A ±J spin glass on the two-leg ladder, repeating every 18 sites

The infinite two-leg ladder consists of the integer points (x, y) with y = 0 or 1, with metric R² = x² + y². Spins σ = ±1 have H = −Σ J σσ′, with bonds on the pairs at R² = 1. The couplings have period (9,0). A cell's sites are a (0,0), b (1,0), c (2,0), d (3,0), e (4,0), f (5,0), g (6,0), h (7,0), i (8,0), j (0,1), k (1,1), l (2,1), m (3,1), n (4,1), o (5,1), p (6,1), q (7,1), r (8,1). Two letters name a bond, which may cross into the next cell. Unless listed, J = 1.

Sample 1: J = −1 on cd, dm, en, gp, ir, mn, no, op.
Sample 2: J = −1 on ai, aj, cd, cl, de, dm, en, jr, mn, pq.
Sample 3: J = −1 on bk, cl, dm, en, fg, gh, gp, hi, hq, ir, kl, mn, no, pq, qr.
Sample 4: J = −1 on cl, de, ef, pq.

Bound each sample's ground-state energy per cell, E₀, over all configurations of the infinite lattice.

Per cell, E = −S + 2W, where S is the sum of the strengths |J|, and W is that sum over the broken (positive) terms. A loop with a negative product of J is frustrated: it must break a bond. If such loops are weighted so that those through each term add to at most its strength, their total weight is at most W. Those tried here repeat no letter, and loops must close in the infinite lattice.

Sample 1 has S = 27. Its shortest candidates have 4 terms (airj, denm, ghqp, hirq), and the best weights give W ≥ 3.
The certificate puts weight 1 on airj, denm, ghqp. So E₀ ≥ −27 + 2·3 = −21.
Setting σ = +1 only on d, n, p, q, r breaks de, hq, jr, so W = 3 and E₀ = −21. A ground state can break terms with spare strength only at zero density, and here these are ab, bc, bk, cd, cl, ef, fg, fo, hi, jk, kl, lm, no, op, qr.

Sample 2 has S = 27. Its shortest candidates have 4 terms (abkj, airj, bclk, cdml, efon, ghqp), and the best weights give W ≥ 4.
The certificate puts weight 1 on airj, cdml, efon, ghqp. So E₀ ≥ −27 + 2·4 = −19.
Setting σ = −1 only on d, h, i, n, q, r breaks aj, cl, gh, no, so W = 4 and E₀ = −19. Strength is spare on ab, bc, bk, de, fg, hi, jk, kl, mn, op, qr.

Sample 3 has S = 27. Its shortest candidates have 4 terms (abkj, airj, bclk, denm), and the best weights give W ≥ 3.
The certificate puts weight 1 on airj, bclk, denm. So E₀ ≥ −27 + 2·3 = −21.
Setting σ = −1 only on a, b, c, d, g, i, n, q breaks aj, de, kl, so W = 3 and E₀ = −21. Strength is spare on ab, cd, ef, fg, fo, gh, gp, hi, hq, jk, lm, no, op, pq, qr.

Sample 4 has S = 27. Its shortest candidates have 4 terms (bclk, cdml, denm, efon, ghqp), and the best weights give W ≥ 3.
The certificate puts weight 1 on bclk, efon, ghqp. So E₀ ≥ −27 + 2·3 = −21.
Setting σ = −1 only on e breaks cl, en, pq, so W = 3 and E₀ = −21. Strength is spare on ab, ai, aj, cd, de, dm, fg, hi, ir, jk, jr, lm, mn, op, qr.

All this took 0.09 s.